The best order of 6 unequal line charges on a ring

6 classical particles move on a circle of radius 1: 3 of kind A (charge q = 1), 2 of kind B (charge q = 4) and 1 of kind C (charge q = 6). A pair at chord distance r adds −qq′ ln r. Find the order in the ground state, and enclose its energy E₀.

Bounds, including the cost of other orders, are rounded outwards (lower ones down, upper ones up), and the closest rival's energy down and its slack up. Percentages come from the printed bounds.

Clusters first. Each pair is best off diametrically opposite, which gives AA 3 × (−0.6931), AB 6 × (−2.7726), AC 3 × (−4.1589), BB 1 × (−11.0904), BC 2 × (−16.6355). So E₀ ≥ −75.56. The sum of a triple's three such pair energies has the minimum (certified as below) AAA −1.648 (×1), AAB −5.306 (×6), AAC −7.903 (×3), ABB −14.266 (×3), ABC −20.618 (×6), BBC −35.436 (×1). Each pair lies in 4 triples, and dividing the total by 4 gives E₀ ≥ −64.79. The 15 clusters of 4, divided by 6, give −57.29. The 6 clusters of 5, divided by 4, give −51.57.

In a fixed cyclic order a pair's angle θ stays between 0 and 2π, and with r = 2 sin(θ/2) its energy has a second derivative of at least (1/4)qq′. Under shifts δ with Σqδ = 0, the pairs' Taylor terms ½ × (1/4)qq′(δ − δ′)² add up to (17/8)Σqδ², as Σq = 17. So trial angles with net torques G (per radian) bound their whole order by E ≥ E_trial − Σ (2/17)G²/q. Take ABABAC at 0, 55, 110, 165, 220, 290 degrees. For each later particle, a row gives the distance, the pair energy and the torque on that particle, each calculated from the angles.
A₁ | 0.923, 0.31835, 3.842 | 1.638, −0.49366, 0.35 | 1.983, −2.73822, 0.263 | 1.879, −0.63094, −0.182 | 1.147, −0.8237, −4.284
B₂ | 0.923, 0.31835, 3.842 | 1.638, −7.89859, 5.602 | 1.983, −2.73822, 0.263 | 1.774, −13.75798, −6.247
A₃ | 0.923, 0.31835, 3.842 | 1.638, −0.49366, 0.35 | 2, −4.15888, 0
B₄ | 0.923, 0.31835, 3.842 | 1.774, −13.75798, 6.247
A₅ | 1.147, −0.8237, 4.284
particle | G | slack
A₁ | 0.011 | 1.4×10⁻⁵
B₂ | 0.382 | 0.0043
A₃ | 0 | 0
B₄ | −0.382 | 0.0043
A₅ | −0.011 | 1.4×10⁻⁵
C₆ | 0 | 0
The rows' pair energies sum to −4.36817 − 24.07644 − 4.33419 − 13.43963 − 0.8237. The minimum for ABABAC is therefore in [−47.0508, −47.0421].

trial for ABABAC | lower | upper | gap/(Σ_pairs qq′)
equal spacing | −47.6 | −46.5 | 1.0%
equilibrium rounded to 5° | −47.0508 | −47.0421 | 0.0080%
equilibrium rounded to 1° | −47.0501 | −47.0450 | 0.0047%
equilibrium rounded to 0.1° | −47.047310 | −47.047285 | 2.3×10⁻⁵%
Here Σ_pairs qq′ = 109. Measured from the final upper bound, the cluster bounds leave 26%, 16%, 9.4% and 4.1%.

The closest rival, AABBAC, taken at 0, 28, 81, 165, 221, 292, has the torques 0.024, −0.036, 0.068, 0.192, 0.04, −0.288, so it can't go below its energy less its slack, −46.9998 − 0.0033 = −47.0031. Certifying all 6 orders (up to rotation and reflection) at their equilibria, in interval arithmetic, took under 0.01 s.
rank | order | spacings, each to the nearest degree | E, at least
1 | ABABAC | 55, 54, 54, 55, 70, 70 | −47.047298
2 | AABBAC | 28, 53, 84, 56, 70, 68 | −47.0019
3 | AABABC | 28, 53, 54, 55, 102, 69 | −46.948
4 | AABACB | 27, 53, 55, 70, 102, 53 | −46.923
5 | AAABBC | 27, 26, 52, 85, 102, 68 | −46.856
6 | AAABCB | 26, 26, 52, 102, 102, 52 | −46.770
The first equilibrium's energy is at most −47.047297. So −47.047298 ≤ E₀ ≤ −47.047297, and the ground state is ABABAC. Any inequivalent order costs at least 0.045 more, about 0.041% of Σ_pairs qq′.